Ground-state bootstrap of three coupled Kerr oscillators

Bosonic modes a, b and c have, with no cut-off on the number of quanta,
  H = a†²a² + 2a†a + b†²b² + 2b†b + c†²c² − 2(a†b† + ab) − 2(b†c†b + b†bc).
Bound its lowest eigenvalue E₀ on both sides.

Bounds, including derived ones, are rounded outwards (lower ones down, upper ones up). Widths and growth factors come from the printed numbers.

H conserves a†a − b†b. Means are taken in a ground state, averaged over all phase rotations that fix H and complex conjugation, so they are real. The equations of motion are
  [a, H] = 2a†a² + 2a − 2b†
  [b, H] = 2b†b² − 2c†b − 2bc − 2a† + 2b
  [c, H] = 2c†c² − 2b†b
Stationarity, ⟨[O, H]⟩ = 0, gives
  O = c: 2⟨c†c²⟩ − 2⟨b†b⟩ = 0
  O = ab: 2⟨a†a²b⟩ + 2⟨b†ab²⟩ − 2⟨abc⟩ − 2⟨c†ab⟩ − 2⟨a†a⟩ + 4⟨ab⟩ − 2⟨b†b⟩ − 2 = 0
  O = c²: 4⟨c†c³⟩ − 4⟨b†bc⟩ + 2⟨c²⟩ = 0
  O = b†bc: 2⟨b†c†bc²⟩ − 2⟨b†²b²⟩ + 2⟨abc⟩ − 2⟨c†ab⟩ − 2⟨b†b⟩ = 0
No operator lowers the ground energy, so ⟨O†[H, O]⟩ ≥ 0:
  O = a: −2⟨a†²a²⟩ − 2⟨a†a⟩ + 2⟨ab⟩ ≥ 0
  O = a†: 2⟨a†²a²⟩ + 6⟨a†a⟩ − 2⟨ab⟩ + 2 ≥ 0
  O = b: −2⟨b†²b²⟩ + 4⟨b†bc⟩ + 2⟨ab⟩ − 2⟨b†b⟩ ≥ 0
  O = b†: 2⟨b†²b²⟩ − 4⟨b†bc⟩ − 2⟨ab⟩ + 6⟨b†b⟩ − 4⟨c⟩ + 2 ≥ 0
  O = a†a: 2⟨ab⟩ ≥ 0
  O = a†b: 2⟨a†²b†a²b⟩ − 2⟨a†b†²ab²⟩ + 4⟨a†b†abc⟩ + 2⟨a†a²b⟩ + 4⟨a†b†ab⟩ − 2⟨b†ab²⟩ − 2⟨b†²b²⟩ + 4⟨b†bc⟩ + 4⟨ab⟩ ≥ 0

By themselves, squares O†O with O above degree 2 add nothing, since their leading terms can't cancel. They count in the rows that impose both ⟨O†O⟩ ≥ 0 and ⟨O†[H, O]⟩ ≥ 0. The table has the least and greatest ⟨H⟩ that the constraints allow, for all O up to a degree, from exactly checked semidefinite duals. The width between them is relative to 3.56, the best upper bound's gain over the best coherent state, whose energy is about −2.421.

constraints | free moments | lower | upper | width | seconds
squares only | 28 | −6.037 | none | — | 0.08
both, degree 2 | 51 | −6.037 | −1.14 | 1.4 | 0.2
both, degree 3 | 134 | −5.9779 | −5.41 | 0.16 | 3
both, degree 4 | 276 | −5.97655 | −5.81 | 0.047 | 40

A trial state with 18 oscillator states a mode gives E₀ ≤ −5.97629. With constraints left out at degree 3, each bound's distance from the opposite end of the best interval, [−5.97655, −5.97629], grows by the factor in brackets:

restriction | lower | upper
O above degree 2 only annihilates | −6.031 (×34) | −1.27 (×8.3)
O above degree 2 has at most one creation operator | −5.9842 (×4.9) | −3.76 (×3.9)
no O above degree 2 mixes modes | −5.990 (×8.5) | −1.54 (×7.8)
⟨O†[H, O]⟩ ≥ 0 only to degree 2, stationarity kept | −5.9806 (×2.7) | −4.09 (×3.3)
⟨O†O⟩ only to degree 2 | −6.033 (×35) | −2.68 (×5.8)

With ⟨H⟩ at most the trial state's energy, the constraints bound other means, beside uncertified values.

mean of | certified at degree 3 | an optimum with squares only
a†a | [0.900, 0.927] | 0.91
b†b | [2.854, 2.932] | 2.87
c†c | [2.183, 2.220] | 2.21
a†²a² | [0.553, 0.583] | 0.57
a†b† + ab | [3.5812, 3.5891] | 3.57
a†b†ab | [3.276, 3.299] | 3.29

The best coherent state, rounded to a = −0.9, b = −1.5 and c = 1.3, gives E₀ ≤ −2.405. The ratio ⟨a†²a²⟩/⟨a†a⟩² is in [0.643, 0.720], so the number distribution is narrower than Poisson's. The covariance of a†a and b†b is positive, in [0.55, 0.74].